Free energy of the Ising antiferromagnet in a field on the pyrochlore lattice

The infinite pyrochlore lattice has sites A, B, C and D in each cell (x,y,z). The bonds are A–B, A–B(−1,0,0), A–C, A–C(0,−1,0), A–D, A–D(0,0,−1), B–C, B–C(1,−1,0), B–D, B–D(1,0,−1), C–D, C–D(0,1,−1) and their translates, where a bare letter means cell 0. Each site has a spin + or −, and δᵢⱼ is 1 for equal spins and 0 otherwise, while uᵢ is 1 for + and 0 for −. The Boltzmann weight has a factor (3/4)^δᵢⱼ for each bond and (5/2)^uᵢ for each site. Up to a shift of the energy's zero, that is H = −ΣJσᵢσⱼ − hΣσᵢ with βJ = −0.144 and βh = 0.458. Z sums these weights on a box of N sites with free boundaries. Bound p = lim (ln Z)/N, which is −βf per site.

Bounds are rounded outwards (lower ones down, upper ones up). Gaps and percentages come from the printed numbers.

Give the states +, − independent probabilities (5/8, 3/8) on every site. By Gibbs–Bogoliubov, p is at least any state's entropy plus its mean log weight, here 0.6616 + (51/32) ln(3/4) + (5/8) ln(5/2), so p ≥ 0.7757.

Order the sites by z, then y, then x, then letter, and write the weight as a product of one factor W per site, which depends on that site and on a few earlier ones, its shield. Summing over the last site turns its W into a number R(shield), and so on backwards, so each site multiplies Z by between min R and max R. Moving a positive factor from some sites in one W to their translates in another leaves p unchanged, and can make R more even. Each site is numbered 0, and its shield 1, 2, … is the first k of its list.
A: B(−1,0,0), C(0,−1,0), D(0,0,−1), D(0,1,−1), C(1,−1,0), D(1,0,−1), D(1,1,−1), D(−1,0,0), D(1,−1,0), D(0,−1,0)
B: A, C(1,−1,0), D(1,0,−1), D(0,1,−1), D(1,1,−1), C(2,−1,0), D(2,0,−1), D(1,−1,0), D(−1,0,0), D(0,−1,0)
C: B, A, D(0,1,−1), D(0,2,−1), D(−1,2,−1), D(1,1,−1), C(−1,0,0), D(−1,1,−1), D(−1,0,0), D(1,−1,0)
D: C, B, A, D(−1,0,0), D(1,−1,0), D(0,−1,0), D(1,1,−1), D(2,−1,0), D(0,1,−1), D(−1,−1,0)

With nothing moved, only the sites that interact with site 0 matter.
A: W = (3/4)^(δ₀₁ + δ₀₂ + δ₀₃) · (5/2)^u₀, so R(+++) = 135/128 + 1 = 263/128, R(++−) = R(+−+) = R(−++) = 45/32 + 3/4 = 69/32, R(+−−) = R(−+−) = R(−−+) = 15/8 + 9/16 = 39/16, R(−−−) = 5/2 + 27/64 = 187/64.
B: W = (3/4)^(δ₀₁ + δ₀₂ + δ₀₃) · (5/2)^u₀, so R(+++) = 135/128 + 1 = 263/128, R(++−) = R(+−+) = R(−++) = 45/32 + 3/4 = 69/32, R(+−−) = R(−+−) = R(−−+) = 15/8 + 9/16 = 39/16, R(−−−) = 5/2 + 27/64 = 187/64.
C: W = (3/4)^(δ₀₁ + δ₀₂ + δ₀₃) · (5/2)^u₀, so R(+++) = 135/128 + 1 = 263/128, R(++−) = R(+−+) = R(−++) = 45/32 + 3/4 = 69/32, R(+−−) = R(−+−) = R(−−+) = 15/8 + 9/16 = 39/16, R(−−−) = 5/2 + 27/64 = 187/64.
D: W = (3/4)^(δ₀₁ + δ₀₂ + δ₀₃) · (5/2)^u₀, so R(+++) = 135/128 + 1 = 263/128, R(++−) = R(+−+) = R(−++) = 45/32 + 3/4 = 69/32, R(+−−) = R(−+−) = R(−−+) = 15/8 + 9/16 = 39/16, R(−−−) = 5/2 + 27/64 = 187/64.
Hence 263/128 × 263/128 × 263/128 × 263/128 ≤ e^(4p) ≤ 187/64 × 187/64 × 187/64 × 187/64, and 0.720 ≤ p ≤ 1.073.

At k = 3, move factors from 1 of A to 0 of B; 2 of A to 0 of C; 3 of A to 0 of D; 2 of B to 0 of C; 3 of B to 0 of D; 2 of D to 0 of B and 1 of D to 0 of C.
A: W = (3/4)^(δ₀₁ + δ₀₂ + δ₀₃) · (5/2)^u₀ · (9/8)^(u₁ + u₂ + u₃), so R(+++) = 1.502 + 1.424 = 2.926, R(++−) = R(+−+) = R(−++) = 1.780 + 0.949 = 2.729, R(+−−) = R(−+−) = R(−−+) = 2.109 + 0.633 = 2.742, R(−−−) = 2.500 + 0.422 = 2.922.
B: W = (3/4)^(δ₀₁ + δ₀₂ + δ₀₃) · (5/2)^u₀ · (8/9)^u₀ · (7/6)^u₂ · (10/9)^(−u₀ + u₃), so R(+++) = 2065/864, R(++−) = 35/16, R(+−+) = 25/12, R(+−−) = 3/2 + 9/16 = 33/16, R(−++) = 35/24 + 35/36 = 175/72, R(−+−) = 77/32, R(−−+) = 55/24, R(−−−) = 155/64.
C: W = (3/4)^(δ₀₁ + δ₀₂ + δ₀₃) · (5/2)^u₀ · (8/9)^u₀ · (6/7)^(2u₀), so R(+++) = 0.689 + 1 = 1.689, R(++−) = R(+−+) = R(−++) = 0.918 + 0.750 = 1.668, R(+−−) = R(−+−) = R(−−+) = 1.224 + 0.563 = 1.787, R(−−−) = 1.633 + 0.422 = 2.055.
D: W = (3/4)^(δ₀₁ + δ₀₂ + δ₀₃) · (5/2)^u₀ · (8/9)^u₀ · (9/10)^(u₀ − u₂) · (7/6)^u₁, so R(+++) = 2065/864, R(++−) = 35/24 + 35/36 = 175/72, R(+−+) = 35/16, R(+−−) = 77/32, R(−++) = 25/12, R(−+−) = 55/24, R(−−+) = 3/2 + 9/16 = 33/16, R(−−−) = 155/64.
Hence, rounding outwards, 2.729 × 33/16 × 1.668 × 33/16 ≤ e^(4p) ≤ 2.926 × 175/72 × 2.055 × 175/72, and 0.740 ≤ p ≤ 0.893.

Next, arbitrary moved factors are optimized for each side separately, the lower one by a local search. The upper bound is then the Markov entropy decomposition, which replaces the entropy per site by that of a site given its shield. Gaps are relative to Δ = p − 0.7198, the gain over uniformly random states, which is 0.0790 at the midpoint of the best bounds.
k | shield states | p ≥ | p ≤ | gap/Δ | time
3 | 32 | 0.791 | 0.804 | 16% | 0.2 s
4 | 64 | 0.7947 | 0.8019 | 9.1% | 0.2 s
5 | 128 | 0.7961 | 0.8017 | 7.1% | 0.3 s
6 | 256 | 0.7979 | 0.7996 | 2.2% | 0.4 s
7 | 512 | 0.79827 | 0.79920 | 1.2% | 0.5 s
8 | 1,024 | 0.79852 | 0.79900 | 0.61% | 1 s
9 | 2,048 | 0.79855 | 0.79898 | 0.54% | 3 s
10 | 4,096 | 0.79859 | 0.79895 | 0.46% | 9 s

The Bethe approximation, 0.8031, lies 5.3% of Δ above the best upper bound. At k = 7, the upper bound is 1.073 with nothing moved, 0.8548 with one-site factors, 0.79965 with pairs, 0.79922 with triples and 0.79920 with four-site factors, as with all factors.

The local distribution that attains the k = 10 upper bound has, uncertified, ⟨δᵢⱼ⟩ = 0.477 and ⟨uᵢ⟩ = 0.616, against 0.531 and 0.625 in the product state. With the weight (5/2)^(uᵢ) changed to w^(uᵢ), w = 50/21 gives p ≤ 0.76905 and w = 21/8 gives p ≤ 0.82915. As p is convex in ln w, with slope ⟨uᵢ⟩, chords to p ≥ 0.79859 prove 0.605 ≤ ⟨uᵢ⟩ ≤ 0.627, averaged over sites.